Two-electron density-matrix bounds for SH⁻, (6e, 6o)

The bond length is set to 1.36 Å. H is the Coulomb Hamiltonian of 6 electrons in the 6 natural orbitals of a ¹A₁ CASSCF/def2-SVP solution, with 6 inner orbitals (4 a₁, 1 b₁, 1 b₂) kept full. This finite model is defined by its integrals in double precision, and its lower bounds say nothing about the continuum.

Orbitals (C2v labels; main atomic weights; outer means beyond the valence shells):
1 (b₁), 2 (b₂): S 3pπ
3 (a₁): σ; S 3p 56%, H 1s 37%
4 (a₁): σ*; S 3p 41%, H 1s 40%, non-valence 12%
5 (a₁), 6 (a₂): outer S dδ

The determinant Φ with occupations |222000⟩ lies at −397.9683 hartree. E is H's lowest singlet eigenvalue, in millihartree (mEh) from there, and −E will be called the correlation energy. How closely does each positivity condition bound E, and what does it forbid?

Energy bounds are rounded outwards (lower ones down, upper ones up). The gaps and percentages that follow come from the printed numbers, and are rounded down where marked ≥.

⟨H⟩ is linear in the one- and two-electron density matrices (the moments), so its minimum under conditions that every state obeys is a lower bound, here certified in interval arithmetic. The minimizing moments are called the optimum. With annihilators a, occupations n = a†a and their total N, ⟨B†B⟩ ≥ 0 for any linear combination B of monomials aa (D), a†a† (Q) or a†a (G). For aaa (T1) or a†aa (T2), the three-electron terms cancel in ⟨B†B + BB†⟩ ≥ 0. The moments are spin-invariant, and obey the sum rules ⟨X(N − 6)⟩ = ⟨XS_z⟩ = 0 for X = 1 or a†a. So the 6 electrons form 6 singlet and 9 triplet pairs, as do the 6 holes. The 120 distinct moments fill blocks of these sizes.
operators | A₁ | A₂ | B₁ | B₂
D, Q, spin 0 | 9 | 4 | 4 | 4
D, Q, spin 1 | 3 | 4 | 4 | 4
G, spin 0 | 12 | 8 | 8 | 8
G, spin 1 | 12 | 8 | 8 | 8
T1, spin 1/2 | 19 | 17 | 17 | 17
T1, spin 3/2 | 2 | 6 | 6 | 6
T2, spin 1/2 | 60 | 52 | 52 | 52
T2, spin 3/2 | 21 | 23 | 23 | 23

H couples Φ by V = 122 mEh to a function with occupations |220200⟩ that lies Δ = 1099 above it, so those two alone reach about Δ/2 − √(V² + Δ²/4) = −13. Full CI (55 ¹A₁ functions) gives a state Ψ with the leading weights |222000⟩ 0.974, |220200⟩ 0.011, |112011⟩ 0.0040, |112101⟩ 0.0018, |202020⟩ 0.0013, |022020⟩ 0.0013 and occupations 1.985, 1.985, 1.977, 0.030, 0.011, 0.011. Ψ proves E ≤ −41.7405 and is numerically exact, so a lower bound's gap to that is its own slack. Among cheaper upper bounds, CISD (19 functions) gives −41.18, CISDT (36 functions) gives −41.20 and CISDTQ (52 functions) gives −41.7386.

In the ladder, Pauli caps each spin orbital at one electron. An eigenvalue is the least value of a condition's mean square over B with coefficients of norm 1, and the last column has those below −10⁻⁵ of the next two conditions, at each optimum.
conditions | E ≥ | gap | gap over −E | seconds | eigenvalues
D | −489 | 447.2595 | 1072% | 0.06 | Q −2.0, G −4.1
D+Pauli | −312 | 270.2595 | 647% | 0.06 | Q −1.0, G −1.5
DQ | −142.6 | 100.8595 | 242% | 0.09 | G −0.18, T1 −0.079
DG | −49.35 | 7.6095 | 18% | 0.1 | Q −0.027, T1 −0.023
DQG | −45.86 | 4.1195 | 9.9% | 0.1 | T1 −0.0027, T2 −0.0051
DQG+T1 | −42.294 | 0.5535 | 1.3% | 0.2 | T2 −0.00069
DQG+T2 | −41.7823 | 0.0418 | 0.10% | 0.6 | –
DQG+T1+T2 | −41.7823 | 0.0418 | 0.10% | 0.6 | –

D alone lets orbital 3 [σ] hold 2.87 electrons, and Pauli closes 40% of the D gap.

The D+Pauli optimum violates Q, for example on orbital 3 [σ]. For B = a†₃↑a†₃↓, B†B = (1−n₃↑)(1−n₃↓) = 1 − n₃↑ − n₃↓ + n₃↑n₃↓ has the mean 0.011 in Ψ, but −0.923 in that optimum. In all, Q closes 63% of the D+Pauli gap. Imposing this inequality alone gives E ≥ −265, or 28% of the gain from Q.

The DQ optimum violates G, for example on orbitals 3 [σ] and 4 [σ*]. Take B₁ = a†₄↑a₃↓ and B₂ = a†₃↑a₄↓.
rounded mean of | Ψ | DQ
B₁†B₁ = n₃↓(1−n₄↑) = n₃↓ − n₃↓n₄↑ | 0.985 | 0.945
B₂†B₂ = (1−n₃↑)n₄↓ = n₄↓ − n₃↑n₄↓ | 0.011 | 0.000
B₁†B₂ = a†₃↓a₄↑a†₃↑a₄↓ = −a†₃↑a†₃↓a₄↓a₄↑ | 0.106 | 0.211
For B = B₁ − 3B₂, the last column gives ⟨B†B⟩ = 0.945 + 9×0.000 − 6×0.211 = −0.321, against 0.448 in Ψ. In all, G closes 96% of the DQ gap. Imposing this 2×2 block alone gives E ≥ −114.7, or 29% of the gain from G. All of G on these 2 orbitals gives E ≥ −107.6, or 36% of that gain.

The DG optimum violates Q, for example on orbitals 2 [S 3pπ], 3 [σ] and 4 [σ*]. Take B₁ = a†₄↑a†₄↓, B₂ = a†₃↑a†₃↓ and B₃ = a†₂↑a†₂↓.
rounded mean of | Ψ | DG
B₁†B₁ = (1−n₄↑)(1−n₄↓) = 1 − n₄↑ − n₄↓ + n₄↑n₄↓ | 0.983 | 0.982
B₂†B₂ = (1−n₃↑)(1−n₃↓) = 1 − n₃↑ − n₃↓ + n₃↑n₃↓ | 0.011 | 0.010
B₃†B₃ = (1−n₂↑)(1−n₂↓) = 1 − n₂↑ − n₂↓ + n₂↑n₂↓ | 0.004 | 0.005
B₁†B₂ = a₄↓a₄↑a†₃↑a†₃↓ = a†₃↑a†₃↓a₄↓a₄↑ | −0.106 | −0.114
B₁†B₃ = a₄↓a₄↑a†₂↑a†₂↓ = a†₂↑a†₂↓a₄↓a₄↑ | −0.027 | −0.045
B₂†B₃ = a₃↓a₃↑a†₂↑a†₂↓ = a†₂↑a†₂↓a₃↓a₃↑ | 0.003 | −0.007
For B = B₁ + 5B₂ + 4B₃, the last column gives ⟨B†B⟩ = 0.982 + 25×0.010 + 16×0.005 − 10×0.114 − 8×0.045 − 40×0.007 = −0.468, against 0.166 in Ψ. In all, Q closes 46% of the DG gap. Imposing this 3×3 block alone gives E ≥ −47.73, or 46% of the gain from Q. All of Q on these 3 orbitals gives E ≥ −47.19, or 62% of that gain.

The DQG optimum violates T1, for example on orbitals 1 [S 3pπ], 3 [σ], 4 [σ*] and 5 [outer S dδ]. Take B₁ = a₅↑a₃↓a₁↑ and B₂ = a₄↑a₃↓a₁↑ (braces are anticommutators).
rounded mean of | Ψ | DQG
{B₁†, B₁} = n₁↑n₃↓n₅↑ + (1−n₁↑)(1−n₃↓)(1−n₅↑) = 1 − n₁↑ − n₃↓ − n₅↑ + n₁↑n₃↓ + n₁↑n₅↑ + n₃↓n₅↑ | 0.0022 | 0.0022
{B₂†, B₂} = n₁↑n₃↓n₄↑ + (1−n₁↑)(1−n₃↓)(1−n₄↑) | 0.0017 | −0.0003
{B₁†, B₂} = [n₁↑n₃↓ − (1−n₁↑)(1−n₃↓)]a†₅↑a₄↑ = −(1 − n₁↑ − n₃↓)a†₅↑a₄↑ | 0.0018 | 0.0026
The last column's −0.0003 for B₂ is already impossible, and the cross term makes it worse. For B = B₁ − B₂, ⟨B†B + BB†⟩ = 0.0022 − 0.0003 − 2×0.0026 = −0.0033, against 0.0003 in Ψ. In all, T1 closes 87% of the DQG gap. Imposing this 2×2 block alone gives E ≥ −45.43, or 12% of the gain from T1. All of T1 on these 4 orbitals gives E ≥ −45.25, or 17% of that gain.

The DQG optimum violates T2, for example on orbitals 1 [S 3pπ], 4 [σ*] and 5 [outer S dδ]. Take B₁ = a†₁↑a₅↑a₄↑ and B₂ = a†₄↓a₄↑a₁↓.
rounded mean of | Ψ | DQG
{B₁†, B₁} = (1−n₁↑)n₄↑n₅↑ + n₁↑(1−n₄↑)(1−n₅↑) = n₁↑ − n₁↑n₄↑ − n₁↑n₅↑ + n₄↑n₅↑ | 0.9775 | 0.9818
{B₂†, B₂} = n₁↓n₄↑(1−n₄↓) + (1−n₁↓)(1−n₄↑)n₄↓ | 0.0018 | −0.0002
{B₁†, B₂} = [n₄↑ + (1−n₄↑)]a†₄↓a†₅↑a₁↓a₁↑ = a†₄↓a†₅↑a₁↓a₁↑ | −0.0212 | −0.0298
The last column's −0.0002 for B₂ is already impossible, and the cross term makes it worse. For B = B₁ + 20B₂, ⟨B†B + BB†⟩ = 0.9818 − 400×0.0002 − 40×0.0298 = −0.2902, against 0.8495 in Ψ. In all, T2 closes 99% of the DQG gap. Imposing this 2×2 block alone gives E ≥ −45.70, or 3.9% of the gain from T2. All of T2 on these 3 orbitals gives E ≥ −45.29, or 14% of that gain.

The DQG+T1 optimum violates T2, for example on orbitals 3 [σ] and 5 [outer S dδ]. For B = a†₃↓a₅↓a₃↑, {B†, B} = n₃↑(1−n₃↓)n₅↓ + (1−n₃↑)n₃↓(1−n₅↓) = n₃↓ − n₃↑n₃↓ + n₃↑n₅↓ − n₃↓n₅↓ has the rounded mean 0.00000 in Ψ, but −0.00006 in that optimum. In all, T2 closes 92% of the DQG+T1 gap. Imposing this inequality alone gives E ≥ −42.288, or 1.2% of the gain from T2. All of T2 on these 2 orbitals gives E ≥ −42.287, or 1.4% of that gain.

The optima's moments, here and above, are uncertified. In this selection, n with no arrow counts both spins.
rounded mean of | Ψ | DQG+T1+T2 | DQG+T1 | DQG | DQ
n₁, n₂ | 1.985 | 1.985 | 1.984 | 1.984 | 1.945
n₃ | 1.977 | 1.977 | 1.977 | 1.976 | 1.952
n₄ | 0.030 | 0.030 | 0.031 | 0.027 | 0.063
n₅, n₆ | 0.011 | 0.011 | 0.011 | 0.014 | 0.048
a†₄↑a†₄↓a₃↓a₃↑ | −0.106 | −0.106 | −0.106 | −0.108 | −0.211
a†₅↑a†₅↓a₁↓a₁↑ | −0.037 | −0.037 | −0.038 | −0.041 | −0.147
a†₄↑a†₄↓a₁↓a₁↑ | −0.027 | −0.027 | −0.028 | −0.027 | −0.024

So −41.7823 ≤ E ≤ −41.7405. CISD provably holds at least 41.18/45.86 ≥ 89.7% of the correlation energy by DQG, and 41.18/41.7823 ≥ 98.5% by DQG+T1+T2.